A donor with three different masses

The masses along x, y and z are 1, 2.5 and 10. In effective atomic units H = ½p_x² + 0.2p_y² + 0.05p_z² − 1/r. Enclose E, the second level with even parity under x → −x, odd parity under y → −y and odd parity under z → −z, in the 3D continuum.

Bounds are rounded outwards (lower ones down, upper ones up). Gaps and percentages come from the printed numbers.

Lowering every inverse mass to 0.1 leaves a Coulomb level with n = 4, so E ≥ −1/(2·0.1·4²) ≥ −0.3125.

To prove E ≥ ε, show that H − ε has at most one negative eigenvalue. For a share t of the kinetic energy, write H − ε = [t(p² + λ²)/2 − 1/r] + W. The bracket is diagonal in the Sturmians, which are Coulomb functions with the common exponent λ and ⟨1/r⟩ = 1. Its entries are tλn − 1, with n = radial nodes + ℓ + 1, so only the first few are negative. W is a sum of squares ‖Xψ‖². Projecting each Xψ on a few Sturmians can only lower it, and leaves a finite matrix (Bazley–Fox).

Take t = 0.1, λ = 1.85 and ε = −0.1712, so that W = 0.45p_x² + 0.15p_y² + 0.000075. Drop the last term, which is positive. Let c₁ to c₈ be ψ's coefficients on (nℓ, abs(m)) = (3d, 1), (4d, 1), (5d, 1), (5g, 3), (5g, 1), (6d, 1), (6g, 3), (6g, 1). The bracket is nonnegative on all others, and on these it gives
  −0.445c₁² − 0.26c₂² − 0.075c₃² − 0.075c₄² − 0.075c₅² + 0.11c₆² + 0.11c₇² + 0.11c₈².
Projected on n ≤ 5, the term in p_x² adds
  0.3469(c₁ + (2√6/15)c₂ − (√21/21)c₃ − √2 c₄ + (√14/7)c₅ − (√14/35)c₆ − (√5/5)c₇ + (√35/35)c₈)²
  + 0.3330(c₂ − (√21/14)c₆ − (√30/4)c₇ + (√210/28)c₈)².
The term in p_y² adds
  0.3515(c₁ + (17√6/114)c₂ − 0.1149c₃ + (25√2/76)c₄ + 0.5275c₅ − (2√14/133)c₆ + (5√5/76)c₇ + 0.1668c₈)²
  + 0.3724(c₂ + (9√14/119)c₃ − (√3/102)c₄ − (√21/238)c₅ − (4√21/119)c₆ + (5√30/68)c₇ + 0.4567c₈)²
  + 0.2518(c₃ − (√42/108)c₄ − (√6/36)c₅ + (√6/4)c₆ − (√105/54)c₇ − (√15/18)c₈)²
  + 0.1542(c₄ + (√10/10)c₇)²
  + 0.1542(c₅ + (√10/10)c₈)²
  + 0.1388(c₆)²
  + 0.1388(c₇)²
  + 0.1388(c₈)².
The sum has the diagonal 0.253, 0.529, 0.228, 0.850, 0.277, 0.393, 1.04, 0.462. Eliminating c₈ down to c₁ gives the pivots 0.462, 0.969, 0.355, 0.250, 0.668, 0.150, 0.055, −0.428. With only one negative pivot, E ≥ −0.1712.

Now every square is projected on n ≤ N + 1 and ℓ ≤ max ℓ + 1. The upper bound is Rayleigh–Ritz's on n ≤ N, with its own λ, and both are checked in interval arithmetic.
N | max ℓ | functions | λ | t | lower | upper | gap/binding | seconds, given λ
4 | 3 | 2 | 1.8 | 0.099 | −0.163 | −0.087 | 0.65 | 0.04
5 | 4 | 5 | 1.7 | 0.099 | −0.145 | −0.093 | 0.45 | 0.05
7 | 6 | 14 | 1.5 | 0.099 | −0.1244 | −0.1097 | 0.13 | 0.05
9 | 8 | 30 | 1.5 | 0.099 | −0.1181 | −0.1145 | 0.031 | 0.07
12 | 11 | 70 | 1.5 | 0.099 | −0.11651 | −0.11603 | 0.0041 | 0.08
16 | 12 | 154 | 1.5 | 0.099 | −0.116331 | −0.116238 | 8.0e-4 | 0.2
22 | 14 | 336 | 1.5 | 0.099 | −0.1162978 | −0.116280 | 1.5e-4 | 0.4
30 | 17 | 672 | 1.5 | 0.099 | −0.1162920 | −0.1162883 | 3.2e-5 | 2
The binding energy obeys 0.1162883 ≤ −E ≤ 0.1162920, and relative gaps use its lower end. The earlier lower bounds fall short of the best upper one by 169% (heaviest mass) and 47% (the worked projection).

At N = 16 and ε = −0.116331, W = 0.4505p_x² + 0.1505p_y² + 0.0005p_z² + 0.004956. Without the term in p_x², the bound is −0.166; without p_y², the bound is −0.205; without p_z², the bound is −0.11676.

Keeping only the lowest angular momenta, at N = 16 and the same λ, with t searched afresh:
max ℓ | its weight in ψ at N = 30 (uncertified) | lower | upper
2 | 0.7811 | −0.211 | −0.087
4 | 0.1641 | −0.132 | −0.1064
6 | 0.0422 | −0.1195 | −0.1132
8 | 0.0099 | −0.11695 | −0.11546
10 | 0.0021 | −0.11644 | −0.11608

The best Ritz function's moments (uncertified) are ⟨1/r⟩ ≈ 0.233, ⟨x²⟩ ≈ 8.28, ⟨y²⟩ ≈ 15.0, ⟨z²⟩ ≈ 11.1, ⟨p_x²⟩ ≈ 0.0467, ⟨p_y²⟩ ≈ 0.254 and ⟨p_z²⟩ ≈ 0.841.

Other levels, bounded the same way:
sector | level | lower | upper | level − E ≥ | ≤
even in x, even in y, even in z | 1 | −1.29417 | −1.29391 | −1.17789 | −1.17761
even in x, even in y, odd in z | 1 | −0.50595 | −0.50591 | −0.38967 | −0.38961
even in x, odd in y, even in z | 1 | −0.31296 | −0.31293 | −0.19668 | −0.19663
even in x, odd in y, odd in z | 1 | −0.19134 | −0.19132 | −0.07506 | −0.07502

Varying the mass along z:
mass along z | binding at least | at most
3 | 0.07298 | 0.07299
7 | 0.10189 | 0.10191
10 | 0.11628 | 0.11630
14 | 0.13089 | 0.13100